Onsager's bound for 31 ions in an anisotropic harmonic trap

31 classical point ions move in three dimensions: 25 of kind A (charge q = 1) and 6 of kind B (charge q = 2). A pair at distance r has the energy qq′/r, and the trap gives each particle q(2x² + 3y² + 3z²)/2. Enclose the lowest energy E₀.

Bounds are rounded outwards (lower ones down, upper ones up), and the balanced spring constants down. Gaps come from the printed bounds.

Onsager's idea is to smear each charge over a ball of radius a. By Newton's theorem that can only lower the repulsions, and it adds the self-energy 3q²/(5a). The result is a charged fluid, whose energy is convex in its density, so it can't lie below the fluid's equilibrium.

The fluid. A uniform ellipsoid with charge Q = 37 cancels the trap if its semi-axes have the product 3Q/8 = 111/8 and its depolarizing factors are 1/4, 3/8 and 3/8. The semi-axes X, Y, Z = 2.99696, 2.15168, 2.15168 balance spring constants of 1.99998, 2.99997, 2.99997, just below the true ones, which keeps the bound valid. Its energy is 0.9Q² R_F(X², Y², Z²) = 1232.1 × 0.412086 ≈ 507.731, with Carlson's elliptic integral.

Smearing also raises a particle's trap energy by (4/5)qa². The two costs are least at a³ = (3/8)q, when the ball has the fluid's density, and then total 0.9q²/a. The table uses the unrounded a.
kind | a | cost each | cost in all
A | 0.7211 | 1.24805 | 31.201
B | 0.9086 | 3.96231 | 23.774
Subtracting 54.975 gives E₀ ≥ 452.756.

The best of 300 numerical descents gives 452.756 ≤ E₀ ≤ 453.588. Smearing adds 4.581 to each of its second moments Σqx², which the table compares with the fluid's.
axis | fluid's edge | farthest particle | fluid's moment | crystal's | smeared crystal's
x | 3.00 | 2.38 | 66.47 | 61.78 | 66.36
y | 2.15 | 1.51 | 34.26 | 29.82 | 34.40
z | 2.15 | 1.56 | 34.26 | 29.78 | 34.36

Overlapping balls account for 12.2% of the gap (uncertified, from unrounded values): 51 AA pairs within 1.44, the closest at 1.16 (6.6%); 44 AB pairs within 1.63, the closest at 1.31 (4.8%) and 10 BB pairs within 1.82, the closest at 1.59 (0.8%). The rest is the smeared crystal's energy above the fluid's. Relative to the correlation energy, 54.14, by which the crystal undercuts the 507.731 of the fluid, the gap is 1.5%. Other shapes, each at its best size, do no better:
smearing | lower bound | gap
hollow spheres | 450.01 | 6.6%
Gaussian clouds | 450.89 | 5.0%
balls of one radius, 0.792 | 452.04 | 2.9%

By the virial theorem the trap holds a third of E₀, so in any ground state its energy is between 150.918 and 151.196.